A sum of squares for the transverse-field Ising model on an infinite decorated chain of three sites per cell

Each site has a spin ½ with Pauli matrices X, Y, Z, and a string is a product of these. H is the sum of h over all shifts of the site numbers by multiples of 3. Enclose the ground-state energy per cell, e₀, for
  (a) h = −3Z₁Z₂ − 2Z₂Z₃ − 2Z₃Z₆ − X₁ − X₂ − 4X₃
  (b) h = 3Z₁Z₂ + Z₂Z₃ + Z₃Z₆ − 5X₁ − 5X₂ − 5X₃
  (c) h = 2Z₁Z₂ + 3Z₂Z₃ + Z₃Z₆ − X₁ − 2X₂ − X₃

Bounds are rounded outwards (lower ones down, upper ones up). Unless stated otherwise, percentages come from the rounded numbers as printed.

(a) Giving each term its own lowest eigenvalue, e₀ ≥ −13. The aim is to write the energy as a constant plus squares A†A, whose means cannot be negative. H is unchanged by shifts. Average the ground state over them, and write ≃ between operators that then have equal means. In A†A, two strings with real coefficients leave a cross term only if they commute, and a relative factor i reverses that. Take
  A₁ = 4 − 3Z₁Z₂ − X₁ − X₂
    A₁² = 27 − 24Z₁Z₂ − 8X₁ − 8X₂ + 2X₁X₂
  A₂ = 9 − 3Z₂Z₃ − 3Z₃Z₆ − 9X₃ − 3iZ₂Y₃ + Z₂Z₆
    A₂†A₂ = 190 − 114Z₂Z₃ − 60Z₃Z₆ − 144X₃ + 36Z₂Z₆
  A₃ = 3Z₂ + 3Z₃ − 6Z₆ + 4iY₆
    A₃†A₃ = 70 + 18Z₂Z₃ − 36Z₂Z₆ − 36Z₃Z₆ − 48X₆ ≃ 70 + 18Z₂Z₃ − 36Z₂Z₆ − 36Z₃Z₆ − 48X₃
Let W = 6A₁² + A₂†A₂ + A₃†A₃, and compare it with the energy term by term:
operator | coefficient in W | in 48h
Z₁Z₂ | 6·(−24) = −144 | −144
Z₂Z₃ | −114 + 18 = −96 | −96
Z₃Z₆ | −60 − 36 = −96 | −96
X₁ | 6·(−8) = −48 | −48
X₂ | 6·(−8) = −48 | −48
X₃ | −144 − 48 = −192 | −192
X₁X₂ | 6·2 = 12 | 0
Z₂Z₆ | 36 − 36 = 0 | 0
1 | 6·27 + 190 + 70 = 422 | 0
So 48h ≃ W − 422 − 12X₁X₂. As ⟨W⟩ ≥ 0 and no string's mean exceeds 1 in size, e₀ ≥ (−422 − 12)/48 = −217/24 ≥ −9.0417.

For an upper bound, take these blocks side by side (unnormalized, with Z = 1 on ↑), repeated every three sites:
  6|↑⟩ + |↓⟩ on site 1, with ⟨X₁⟩ = 12/37, ⟨Z₁⟩ = 35/37
  7|↑⟩ + |↓⟩ on site 2, with ⟨X₂⟩ = 7/25, ⟨Z₂⟩ = 24/25
  3|↑⟩ + |↓⟩ on site 3, with ⟨X₃⟩ = 3/5, ⟨Z₃⟩ = 4/5
A term's mean is the product of its parts' means in the blocks. This gives ⟨h⟩ = −3·(35/37)·(24/25) − 2·(24/25)·(4/5) − 2·(4/5)·(4/5) − 12/37 − 7/25 − 4·(3/5) ≤ −8.5446.

Hence −9.0417 ≤ e₀ ≤ −8.5446, a gap of 5.8% of the trial energy's depth below the spectrum's mean (at 0). A ring of 12 sites gives −8.618 (uncertified). Of the unrounded lower bound's slack in that ring, in shares rounded to add up, the squares in turn hold 16%, 17%, 26%, and the leftover terms 41%.

(b) Term by term, e₀ ≥ −20. Average as before. Take
  A₁ = 5 + Z₃Z₆ − 5X₃
    A₁² = 51 + 10Z₃Z₆ − 50X₃
  A₂ = 4 − 4X₂ + iY₁Z₂ + iY₂Z₃
    A₂†A₂ = 34 − 32X₂ − 8Y₁Y₂ + 8Z₂Z₃
  A₃ = 5Z₁ + 3Z₂ − 5iY₁ − iY₂
    A₃†A₃ = 60 + 30Z₁Z₂ − 50X₁ − 6X₂ + 10Y₁Y₂
Let W = 4A₁² + 5A₂†A₂ + 4A₃†A₃:
operator | in W | in 40h
Z₁Z₂ | 4·30 = 120 | 120
Z₂Z₃ | 5·8 = 40 | 40
Z₃Z₆ | 4·10 = 40 | 40
X₁ | 4·(−50) = −200 | −200
X₂ | 5·(−32) + 4·(−6) = −184 | −200
X₃ | 4·(−50) = −200 | −200
Y₁Y₂ | 5·(−8) + 4·10 = 0 | 0
1 | 4·51 + 5·34 + 4·60 = 614 | 0
So 40h ≃ W − 614 − 16X₂. Thus e₀ ≥ (−614 − 16)/40 = −63/4 = −15.75.

For an upper bound, take these blocks side by side, repeated every three sites:
  3|↑↑⟩ + 4|↑↓⟩ + 4|↓↑⟩ + 3|↓↓⟩ on sites 1 and 2, with ⟨X₁⟩ = ⟨X₂⟩ = 24/25, ⟨Z₂⟩ = 0, ⟨Z₁Z₂⟩ = −7/25
  |↑⟩ + |↓⟩ on site 3, with ⟨X₃⟩ = 1, ⟨Z₃⟩ = 0
This gives ⟨h⟩ = 3·(−7/25) − 5·(24/25) − 5·(24/25) − 5 = −15.44.

Hence −15.75 ≤ e₀ ≤ −15.44, a gap of 2.0% of the trial energy's depth below the spectrum's mean (at 0). A ring of 12 sites gives −15.544. The squares hold 37%, 24%, 30%, and the leftover terms 9%.

(c) Term by term, e₀ ≥ −10. Average as before. Take
  A₁ = 9 + 3Z₄Z₅ + 6Z₅Z₆ − X₄ − 4X₅ − iZ₃Y₆
    A₁†A₁ = 144 + 54Z₄Z₅ + 108Z₅Z₆ − 18X₄ − 72X₅ + 36Z₄Z₆ − 12X₄Z₅Z₆ − 12Z₃Z₅X₆ + 8X₄X₅ ≃ 144 + 54Z₁Z₂ + 108Z₂Z₃ − 18X₁ − 72X₂ + 36Z₁Z₃ − 12X₁Z₂Z₃ − 12Z₃Z₅X₆ + 8X₁X₂
  A₂ = 10 + 4Z₁Z₂ − 2X₁ − 2X₂ − 5iY₁Z₂ + 5iZ₁Y₂ − 3iY₂Z₃ − 6Z₁Z₃
    A₂†A₂ = 219 + 80Z₁Z₂ − 80X₁ − 150Z₁Z₃ − 60Z₂Z₃ − 42X₁X₂ + 60X₁Z₂Z₃
  A₃ = 2 + Z₅Z₆ − 3X₆ + 2iZ₃Y₆
    A₃†A₃ = 18 + 4Z₅Z₆ − 12X₆ + 4Z₃Z₅X₆ + 12Z₃Z₆ ≃ 18 + 4Z₂Z₃ − 12X₃ + 4Z₃Z₅X₆ + 12Z₃Z₆
Let W = 5A₁†A₁ + A₂†A₂ + 15A₃†A₃:
operator | in W | in 180h
Z₁Z₂ | 5·54 + 80 = 350 | 360
Z₂Z₃ | 5·108 − 60 + 15·4 = 540 | 540
Z₃Z₆ | 15·12 = 180 | 180
X₁ | 5·(−18) − 80 = −170 | −180
X₂ | 5·(−72) = −360 | −360
X₃ | 15·(−12) = −180 | −180
Z₁Z₃ | 5·36 − 150 = 30 | 0
X₁Z₂Z₃ | 5·(−12) + 60 = 0 | 0
Z₃Z₅X₆ | 5·(−12) + 15·4 = 0 | 0
X₁X₂ | 5·8 − 42 = −2 | 0
1 | 5·144 + 219 + 15·18 = 1209 | 0
So 180h ≃ W − 1209 + 10Z₁Z₂ − 10X₁ − 30Z₁Z₃ + 2X₁X₂. Thus e₀ ≥ (−1209 − 10 − 10 − 30 − 2)/180 = −1261/180 ≥ −7.0056.

For an upper bound, take these blocks side by side, repeated every six sites:
  |↑↑⟩ + 6|↑↓⟩ + |↓↑⟩ + 2|↓↓⟩ on sites 1 and 2, with ⟨X₁⟩ = 13/21, ⟨X₂⟩ = 8/21, ⟨Z₂⟩ = −19/21, ⟨Z₁Z₂⟩ = −16/21
  7|↑⟩ + |↓⟩ on site 3, with ⟨X₃⟩ = 7/25, ⟨Z₃⟩ = 24/25
  |↑⟩ + 4|↓⟩ on site 4, with ⟨X₄⟩ = 8/17, ⟨Z₄⟩ = −15/17
  |↑↑⟩ + 6|↑↓⟩ + |↓↓⟩ on sites 5 and 6, with ⟨X₅⟩ = ⟨X₆⟩ = 6/19, ⟨Z₅⟩ = 18/19, ⟨Z₆⟩ = −18/19, ⟨Z₅Z₆⟩ = −17/19
The terms of h and of its shift by 3 give e₀ ≤ [2·(−16/21) + 3·(−19/21)·(24/25) + (24/25)·(−18/19) − 13/21 − 2·(8/21) − 7/25 + 2·(−15/17)·(18/19) + 3·(−17/19) + (−18/19)·(24/25) − 8/17 − 2·(6/19) − 6/19]/2 ≤ −6.6917.

Hence −7.0056 ≤ e₀ ≤ −6.6917, a gap of 4.7% of the trial energy's depth below the spectrum's mean (at 0). A ring of 12 sites gives −6.774. The squares hold 16%, 10%, 39%, and the leftover terms 35%.